Spectral gap of a quantum graph with 13 vertices and 20 wires

The wires are AB, AE, AJ, BC, BE, CD, CJ, DF, DG, EK, FG, FH, FL, GH, GI, HI, HJ, IK, KL, LM of length 1. The Hamiltonian is −d²/dx², with ψ continuous and outgoing slopes that add up to zero at each vertex, so λ₁ = 0. Bound the gap λ₂. How far does it rise when two vertices are merged?

Bounds are rounded outwards (lower ones down, upper ones up). Percentages and ratios come from the printed bounds.

Cutting LM disconnects the graph, so rearrangement compares it only with an interval of the same length 20 (Nicaise): λ₂ ≥ π²/400 ≥ 0.0246.

From above, take ψ linear on each wire, with A = 11, B = 11, C = 6, D = −3, E = 9, F = −7, G = −6, H = −4, I = −5, J = 6, K = −2, L = −8, M = −11.

wire | ℓ | ∫ψ′² | ∫ψ | ∫ψ²
AB | 1 | 0 | 11 | 121
AE | 1 | 4 | 10 | 301/3
AJ | 1 | 25 | 17/2 | 223/3
BC | 1 | 25 | 17/2 | 223/3
BE | 1 | 4 | 10 | 301/3
CD | 1 | 81 | 3/2 | 9
CJ | 1 | 0 | 6 | 36
DF | 1 | 16 | −5 | 79/3
DG | 1 | 9 | −9/2 | 21
EK | 1 | 121 | 7/2 | 67/3
FG | 1 | 1 | −13/2 | 127/3
FH | 1 | 9 | −11/2 | 31
FL | 1 | 1 | −15/2 | 169/3
GH | 1 | 4 | −5 | 76/3
GI | 1 | 1 | −11/2 | 91/3
HI | 1 | 1 | −9/2 | 61/3
HJ | 1 | 100 | 1 | 28/3
IK | 1 | 9 | −7/2 | 13
KL | 1 | 36 | −5 | 28
LM | 1 | 9 | −19/2 | 91
all | 20 | 456 | −2 | 932

With its mean removed, λ₂ ≤ 456/(932 − (−2)²/20) = 760/1553 ≤ 0.4894.

On all such functions, ∫ψ′² − 0.48∫ψ² has the diagonal (2.52, 2.52, 2.52, 2.52, 2.52, 3.36, 3.36, 3.36, 2.52, 2.52, 2.52, 2.52, 0.84) and the off-diagonals −1.08 for ℓ = 1. Of its pivots 2.52, 2.06, 1.95, 1.92, 0.460, 2.62, 1.34, 0.412, −14.2, 4.33, 2.07, 1.48, 0.054, one is negative, so these functions' gap exceeds 0.48. The rest of a general ψ vanishes at the vertices, adds its energy without a cross term, and costs at least π². By Cauchy–Schwarz, 1/λ₂ ≤ 1/0.48 + 1/π², so λ₂ ≥ 0.4577. Dividing the wires into equal elements, the same two arguments give:

length | nodes | lower | upper | width/upper | time
1 | 13 | 0.464 | 0.488 | 4.9% | 1 ms
1/2 | 33 | 0.4680 | 0.4737 | 1.2% | 2 ms
1/4 | 73 | 0.4688 | 0.4703 | 0.32% | 3 ms
1/8 | 153 | 0.46899 | 0.46935 | 0.077% | 10 ms

On a wire of length ℓ, a solution of energy k² is fixed by its end values, which allows an exact count. The number of levels below k² is Σ⌊kℓ/π⌋ plus the number of negative Gaussian pivots of the vertex matrix with diagonal Σ cot kℓ and off-diagonals −1/sin kℓ.

Here every kℓ is below π, so only the pivots count.

k | pivots, A to M | count
0.68487 | 3.67, 2.99, 2.84, 2.79, 0.623, 3.77, 1.84, 0.232, −63.6, 5.80, 2.98, 2.04, 0.00013 | 1
0.68488 | 3.67, 2.99, 2.84, 2.79, 0.623, 3.77, 1.84, 0.232, −63.8, 5.80, 2.98, 2.04, −4.4×10⁻⁵ | 2

The count alone gives 0.469046 ≤ λ₂ ≤ 0.469061, and its lower bound is 19 times the first one.

Merging is one constraint, so the new gap lies between λ₂ and λ₃. The same count gives λ₃ ≤ 0.7207, and is repeated for eight of the 78 pairs, starting where the trial ψ differs most.

merged | trial ψ at its vertices | new λ₂ ≥ | new λ₂ ≤ | change of midpoint
A with M | 11, −11 | 0.59899 | 0.59900 | +28%
J with M | 6, −11 | 0.53528 | 0.53530 | +14%
J with L | 6, −8 | 0.55624 | 0.55626 | +19%
I with J | −5, 6 | 0.58419 | 0.58420 | +25%
K with L | −2, −8 | 0.51601 | 0.51602 | +10%
H with L | −4, −8 | 0.47944 | 0.47945 | +2.2%
F with I | −7, −5 | 0.47230 | 0.47231 | +0.69%
C with J | 6, 6 | 0.46922 | 0.46923 | +0.04%

Among these, the largest rise is 28%, for A with M.